Quantum bond vibrations in a C₁₅H₁₁ skeleton with two five-membered rings and one six-membered ring

In a Su–Schrieffer–Heeger model without Coulomb terms, 15 π electrons in all, each of spin ½, move on 15 carbon atoms, bonded along 1–2–3–4–5–6–7–2, 4–10–11–12–13–14–15–11, 5–8–9–10. The one-electron matrix h has −t on each of the 17 bonds, and each t is the coordinate of its own untruncated oscillator, with the potential (t − 1)²/κ and the quantum ω. In units of an unstrained bond's hopping, κ = 1 and ω = 0.1. Enclose the ground energy E, counted from the free oscillators' zero-point energy.

Bounds are rounded outwards (lower ones down, upper ones up), and both terms of a bond's energy are rounded so as to lower it. The tables' gaps come from the printed numbers.

At t = 1, det(x + h) = (x² + x − 1)(x¹³ − x¹² − 15x¹¹ + 14x¹⁰ + 83x⁹ − 73x⁸ − 209x⁷ + 176x⁶ + 236x⁵ − 196x⁴ − 93x³ + 81x² − x − 2). The occupied Hückel levels are −2.455, −2.076, −1.706, −1.287, −0.879, −0.762, −0.618, −0.196, the last singly, which before rounding give −19.763. A Lewis structure that doubles 2–7, 3–4, 5–6, 8–9, 10–11, 12–13, 14–15, at t = 2, gives E ≤ −7·3 = −21.

At any geometry the electrons' energy is at least −tr|X|, with X = h − μ, and tr|X| ≤ tr(A + XA⁻¹X)/2 for every matrix A > 0. That is quadratic in the t's, so H lies above a set of softened harmonic oscillators. For μ = 0 and a diagonal A, each atom adds −A/2. A bond gains −ct², with c the mean of 1/A on its two atoms, and its ground energy is −c/(1 − κc) + (ω/2)(√(1 − κc) − 1).
A = 2.5, as in McClelland's bound, gives E ≥ −15·1.25 − 17(0.6667 + 0.0113) = −30.276. Better, take A = 1.8 on the one atom with one bond, 2.4 on the nine atoms with two bonds and 2.8 on the five atoms with three bonds:
one bond of type 1–3: c = 115/252, 1 − κc = 137/252, energy −0.8395 − 0.0132
five bonds of type 2–2: c = 5/12, 1 − κc = 7/12, energy −0.7143 − 0.0119
eight bonds of type 2–3: c = 65/168, 1 − κc = 103/168, energy −0.6311 − 0.0109
three bonds of type 3–3: c = 5/14, 1 − κc = 9/14, energy −0.5556 − 0.01
So E ≥ −(1·1.8 + 9·2.4 + 5·2.8)/2 − 1·0.8527 − 5·0.7262 − 8·0.642 − 3·0.5656 = −30.0165.

From above, relaxing the bonds to t = 1 + κp, with p the bond order, moves the levels to −3.78, −3.29, −2.69, −2.08, −1.51, −1.25, −1.22, −0.22, at an elastic cost of 6.104. From the unrounded levels, that determinant gives E ≤ −25.767, and mixing in states with one phonon and one electron–hole pair gives E ≤ −25.846 (30 ms). The tables give upper minus lower bound relative to the upper bound's gain over Hückel, here 6.083. The choice A = |X|, with μ at the Fermi level, makes the inequality exact at one geometry, but here μ lies on the half-filled level, so |X| is singular. The first two rows are worked above, and the last bound is a separate certificate with a full matrix A.
A | E ≥ | gap
a number | −30.276 | 73%
by number of bonds | −30.0165 | 69%
optimized (70 ms) | −26.378 | 8.7%

The optimized A leaves frequencies of 0.18 to 0.80 times ω. Against the determinant it loses 0.611, 37% of that in the potential's minimum and 63% in zero-point energy, while the phonon admixture gains 0.079. Uncertified:
bonds | relaxed t | mean t in the lower bound
1–2 | 1.78 | 1.75
2–3 | 1.43 | 1.44
2–7 | 1.42 | 1.42
3–4 | 1.77 | 1.74
4–5 | 1.45 | 1.45
4–10 | 1.33 | 1.35
5–6 | 1.52 | 1.52
5–8 | 1.54 | 1.52
6–7 | 1.79 | 1.77
8–9 | 1.71 | 1.70
9–10 | 1.53 | 1.53
10–11 | 1.62 | 1.58
11–12, 11–15 | 1.45 | 1.46
12–13, 14–15 | 1.80 | 1.77
13–14 | 1.45 | 1.47

one change | range of relaxed t | E ≥, optimized A | E ≤ | gap
ω = 0.03 | as above | −26.098 | −25.792 | 5.1%
ω = 0.3 | as above | −27.077 | −25.976 | 18%
ω = 0.5 | as above | −27.695 | −26.085 | 25%
ω = 1 | as above | −29.069 | −26.301 | 42%
κ = 0.1 | 1.04 to 1.07 | −20.471 | −20.367 | 17%
κ = 0.2 | 1.08 to 1.15 | −21.135 | −20.972 | 13%
κ = 0.3 | 1.12 to 1.22 | −21.793 | −21.577 | 12%
κ = 1.2 | 1.38 to 1.98 | −27.704 | −27.080 | 8.5%
κ = 1.5 | 1.44 to 2.27 | −29.719 | −28.947 | 8.4%